A band-filling lower bound for the infinite-U Hubbard model on the zigzag ladder at n = 2/5

Spin-½ electrons move on an infinite one-dimensional lattice, and the operators c are projected so that no site is doubly occupied. The bonds are of two types:
  α (first neighbours): j–(j+1), with t = 1
  β (second neighbours): j–(j+2), with t = −1
Each site has four bonds.

  H = −Σ_bonds t T_ij,

with T_ij = Σ_σ (c†_iσ c_jσ + h.c.) and n_i = n_i↑ + n_i↓. There are n = 2/5 electrons per site, and e is the ground-state energy per site. How well does Pauli's principle for the projected operators bound e?

Bounds are rounded outwards (lower ones down, upper ones up), and a tiny safety margin can shift even round values. Gaps come from the printed numbers.

All sites are equivalent, so a ground state averaged over lattice symmetries and spin rotations has ⟨n_iσ⟩ = 1/5. The projected operators obey {c_iσ, c†_jσ} = δ_ij (1 − n_i,−σ), so a level ε of the hopping matrix holds at most 4/5 of an electron of each spin. For any μ,
  e ≥ 0.4μ + 2 avg f(ε), with f = min(0, τ) and τ = (4/5)(ε − μ),
where avg is the mean over the levels.

The band is ε = −2 cos k + 2 cos 2k. Let w sum the products of t over the walks of j steps from the origin to each site. By j:
    1: −1 on (−2), (2); 1 on (−1), (1). Σw² = 4.
    2: 4 on (0); −2 on (−3), (−1), (1), (3); 1 on (−4), (−2), (2), (4). Σw² = 36.
    3: −9 on (−2), (2); 9 on (−1), (1); −6 on (0); 4 on (−3), (3); 3 on (−5), (5); −3 on (−4), (4); −1 on (−6), (6). Σw² = 430.
    4: 36 on (0); −28 on (−1), (1); −24 on (−3), (3); 22 on (−2), (2); 17 on (−4), (4); −8 on (−5), (5); 6 on (−6), (6); −4 on (−7), (7); 1 on (−8), (8). Σw² = 5796.
    5: 110 on (−1), (1); −105 on (−2), (2); −100 on (0); 75 on (−3), (3); −60 on (−4), (4); 51 on (−5), (5); −30 on (−6), (6); 15 on (−7), (7); −10 on (−8), (8); 5 on (−9), (9); −1 on (−10), (10). Σw² = 82404.
    6: 430 on (0); −390 on (−1), (1); 345 on (−2), (2); −326 on (−3), (3); 261 on (−4), (4); −180 on (−5), (5); 136 on (−6), (6); −96 on (−7), (7); 51 on (−8), (8); −26 on (−9), (9); 15 on (−10), (10); −6 on (−11), (11); 1 on (−12), (12). Σw² = 1203246.
The moment M_j = avg ε^j is (−1)^j w at the start, and M_2j = Σw². These and longer walks give M_1 = 0, M_2 = 4, M_3 = 6, M_4 = 36, M_5 = 100, M_6 = 430, M_7 = 1470 and M_8 = 5796.

A site's |t| add up to 4, so x = ε/4 lies in [−1, 1], and any polynomial p(x) ≤ f there gives a bound. It suffices that p ≤ 0 and p ≤ τ, which exact root isolation confirms. The mean of x^j is M_j/4^j, shown rounded where it is long.
  μ = −1.1: τ = 0.8ε + 0.88, p = −1.402x² + 0.829x − 0.123, and −0.44 + 2(−0.123 − 1.402 × 0.25) gives e ≥ −1.3870.
  μ = −1.6: τ = 0.8ε + 1.28, p = −1.365x⁴ + 1.95x³ − 0.422x² − 0.197x − 0.014, and −0.64 + 2(−0.014 − 0.422 × 0.25 + 1.95 × 0.09375 − 1.365 × 0.14063) gives e ≥ −0.8973.
  μ = −1.7: τ = 0.8ε + 1.36, p = −1.838x⁶ + 3.984x⁵ − 2.443x⁴ + 0.063x³ + 0.255x² − 0.019x − 0.009, and −0.68 + 2(−0.009 + 0.255 × 0.25 + 0.063 × 0.09375 − 2.443 × 0.14063 + 3.984 × 25/256 − 1.838 × 0.10498) gives e ≥ −0.8536.
For the last, with each entry rounded from its exact value:
ε | τ | f | p
−4 | −1.840 | −1.840 | −8.063
−3 | −1.040 | −1.040 | −1.923
−2 | −0.240 | −0.240 | −0.250
−1 | 0.560 | 0 | −0.003
0 | 1.360 | 0 | −0.009
1 | 2.160 | 0 | −0.003
2 | 2.960 | 0 | −0.004
3 | 3.760 | 0 | −0.008
4 | 4.560 | 0 | −0.007

Upper bounds come from trial states. Uncorrelated sites, filled at random, have energy 0. A Fermi sea with one fixed spin direction on each site (a net spin of 0.20 per site) gives e ≤ −0.7210. Matrix-product states of bond dimension 16, 40 and 100 give e ≤ −0.7177, −0.7204 and −0.7209, the last with Sᶻ = 1/5 per cell. A gap is the distance from a lower bound to −0.7210, relative to the energy 0.7210 gained over the uncorrelated sites.

Higher degrees use longer walks:
highest degree allowed | μ | lower bound | gap | seconds
2 | −1.1 | −1.3870 | 92% | 0.1
4 | −1.6 | −0.8973 | 24% | 0.1
6 | −1.7 | −0.8536 | 18% | 0.1
8 | −1.83 | −0.8442 | 17% | 0.1
12 | −1.73 | −0.8409 | 17% | 0.3
16 | −1.69 | −0.8346 | 16% | 0.3
24 | −1.73 | −0.8313 | 15% | 2

Without the projection, the degree-24 bound on the free band is −0.8571, a gap of 19%.

Anderson's bound instead spreads one cell of H − μN over equivalent terms of an operator h on the sites 0 1 2 3 4 5, numbered from 1, and takes its lowest level over all particle numbers. The best weights, at μ = −1.166, round to
  h = −0.299(T_12 + T_56)/2 − 0.395(T_23 + T_45)/2 − 0.306 T_34 + 0.559(T_13 + T_46)/2 + 0.441(T_24 + T_35)/2 + 0.229(n_1 + n_6)/2 + 0.299(n_2 + n_5)/2 + 0.638(n_3 + n_4)/2.
With 0, 1, 2, … electrons the lowest levels are about 0.00, −0.25, −0.348, −0.348, −0.21, 0.18, 1.17. The proved minimum gives e ≥ −0.3485 − 1.166 × 0.4 = −0.8149. A separate certificate, not shown, has less rounded coefficients, and its own minimum over all particle numbers gives −0.8148.
Below, n varies, and new upper bounds are from mean-field states.
n | no projection | degree 24 | cluster | upper bound
1/8 | −0.2818 | −0.2814 | −0.2813 | −0.2752
1/4 | −0.5537 | −0.5506 | −0.5626 | −0.5160
2/5 | −0.8571 | −0.8313 | −0.8148 | −0.7210
1/2 | −1.0374 | −0.9703 | −0.8779 | −0.7957
3/4 | −1.3961 | −1.0388 | −0.8242 | −0.7684
7/8 | −1.5187 | −0.8148 | −0.5001 | −0.4687
The cluster beats the degree-24 bound at n = 1/8, 2/5, 1/2, 3/4 and 7/8.

Result: −0.8148 ≤ e ≤ −0.7210, a gap of 13%. The lower bound comes from the separate certificate for the cluster.